Shooting with a truncated series for a quartic-plus-sextic potential on the line

(a) A particle on the line has H = −d²/dx² + V with V = x⁶/20 + x⁴/4 (ħ²/2m = 1). E₀ is its lowest energy among odd states. Enclose E₀ with a few terms of a Taylor series.
(b) As in (a), with V = x⁶/20 + x⁴/2.
(c) As in (a), with V = x⁶/20 + x⁴.

Bounds are rounded outwards (lower ones down, upper ones up). Gaps and percentages come from the rounded numbers as printed.

(a) Writing ψ = xf(|x|) makes f a radial function in 3 dimensions, with ∇²f = f″ + 2f′/x and weight x². Below, x stands for |x|.

Solve (H − E)Pφ = 0 by a series P = Σcₙxⁿ with c₀ = 1, and cut it off, leaving (H − E)Pφ = Rφ. If P > 0 and R ≥ 0, Barta's inequality gives E₀ ≥ E. If R ≤ 0 up to a first zero of P, then Pφ cut off there is a trial state, and E₀ ≤ E.

With E = 5/2 and φ = e^(−x²/4), n(n + 1)cₙ = (n − 3)cₙ₋₂ − (1/4)cₙ₋₄ + (1/4)cₙ₋₆ + (1/20)cₙ₋₈. So c₂ = (−1)/6 = −1/6, c₄ = (−1/6 − 1/4)/20 = −1/48 and c₆ = (−1/16 + 1/24 + 1/4)/42 = 11/2016. Stopping there,
  P = 11x⁶/2016 − x⁴/48 − x²/6 + 1 = (x² − 5)²(11x²/2016 + 17/504) + 23x²/672 + 79/504 > 0
  R = 11x¹²/40320 + 13x¹⁰/40320 − 601x⁸/40320 + 823x⁶/20160 = x⁶(x² − 4)²(11x²/40320 + 101/40320) + 31x⁸/40320 + x⁶/1344 ≥ 0
so E₀ ≥ 5/2 = 2.5.

With E = 3 and φ = e^(−x²/2), n(n + 1)cₙ = (2n − 4)cₙ₋₂ − cₙ₋₄ + (1/4)cₙ₋₆ + (1/20)cₙ₋₈. So c₂ = 0/6 = 0 and c₄ = (−1)/20 = −1/20. Stopping there,
  P(3) = 1 − 81/20 < 0
  −R = x¹⁰/400 + x⁸/80 − x⁶/10 + 3x⁴/20 = x⁴(x² − 2)²(x²/400 + 7/400) + (1/200)x⁴(x² − 4)² ≥ 0 up to x = 3
so E₀ ≤ 3.

So 2.50 ≤ E₀ ≤ 3.00, a gap of 18% of the height above the bottom of the well. Numerically (uncertified) E₀ ≈ 2.739. On the same scale the lower bound misses it by 8.7%, and the upper by 9.5%.

(b) With E = 8/3 and φ = e^(−x²), n(n + 1)cₙ = (4n − 14/3)cₙ₋₂ − 4cₙ₋₄ + (1/2)cₙ₋₆ + (1/20)cₙ₋₈. So c₂ = (10/3)/6 = 5/9 and c₄ = (170/27 − 4)/20 = 31/270. Stopping there,
  P = 31x⁴/270 + 5x²/9 + 1 > 0
  R = 31x¹⁰/5400 + 23x⁸/270 − 71x⁶/540 + 403x⁴/810 = x⁴(x² − 2)²(31x²/5400 + 73/675) + 751x⁶/2700 + 263x⁴/4050 ≥ 0
so E₀ ≥ 8/3 > 2.66.

With E = 7/2 and φ = e^(−x²), n(n + 1)cₙ = (4n − 11/2)cₙ₋₂ − 4cₙ₋₄ + (1/2)cₙ₋₆ + (1/20)cₙ₋₈. So c₂ = (5/2)/6 = 5/12, c₄ = (35/8 − 4)/20 = 3/160 and c₆ = (111/320 − 5/3 + 1/2)/42 = −787/40320. Stopping there,
  P(3) = 1 + 15/4 + 243/160 − 63747/4480 < 0
  −R = 787x¹²/806400 + 3557x¹⁰/403200 − 2183x⁸/20160 + 26927x⁶/80640 = x⁶(x² − 4)²(787x²/806400 + 149/8960) + 307x⁸/33600 + 5471x⁶/80640 ≥ 0 up to x = 3
so E₀ ≤ 7/2 = 3.5.

So 2.66 ≤ E₀ ≤ 3.50, a gap of 26% of the height above the bottom of the well. Numerically (uncertified) E₀ ≈ 3.218. On the same scale the lower bound misses it by 17%, and the upper by 8.8%.

(c) With E = 15/4 and φ = e^(−x²/2), n(n + 1)cₙ = (2n − 19/4)cₙ₋₂ − cₙ₋₄ + cₙ₋₆ + (1/20)cₙ₋₈. So c₂ = (−3/4)/6 = −1/8, c₄ = (−13/32 − 1)/20 = −9/128 and c₆ = (−261/512 + 1/8 + 1)/42 = 15/1024. Stopping there,
  P = 15x⁶/1024 − 9x⁴/128 − x²/8 + 1 = (x² − 4)²(15x²/1024 + 3/64) + x²/64 + 1/4 > 0
  R = 3x¹²/4096 + 57x¹⁰/5120 − 467x⁸/5120 + 3279x⁶/20480 = x⁶(x² − 3)²(3x²/4096 + 149/10240) + (1/1024)x⁶(x² − 43/8)² + 307x⁶/327680 ≥ 0
so E₀ ≥ 15/4 = 3.75.

With E = 4 and φ = e^(−x²), n(n + 1)cₙ = (4n − 6)cₙ₋₂ − 4cₙ₋₄ + cₙ₋₆ + (1/20)cₙ₋₈. So c₂ = 2/6 = 1/3, c₄ = (10/3 − 4)/20 = −1/30 and c₆ = (−3/5 − 4/3 + 1)/42 = −1/45. Stopping there,
  P(3) = 1 + 3 − 27/10 − 81/5 < 0
  −R = x¹²/900 + 43x¹⁰/1800 − 13x⁸/180 + 11x⁶/180 = (169/7920)x⁶(x² − 22/13)² + x¹²/900 + 101x¹⁰/39600 ≥ 0 up to x = 3
so E₀ ≤ 4.

So 3.750 ≤ E₀ ≤ 4.000, a gap of 6.4% of the height above the bottom of the well. Numerically (uncertified) E₀ ≈ 3.9098. On the same scale the lower bound misses it by 4.1%, and the upper by 2.3%.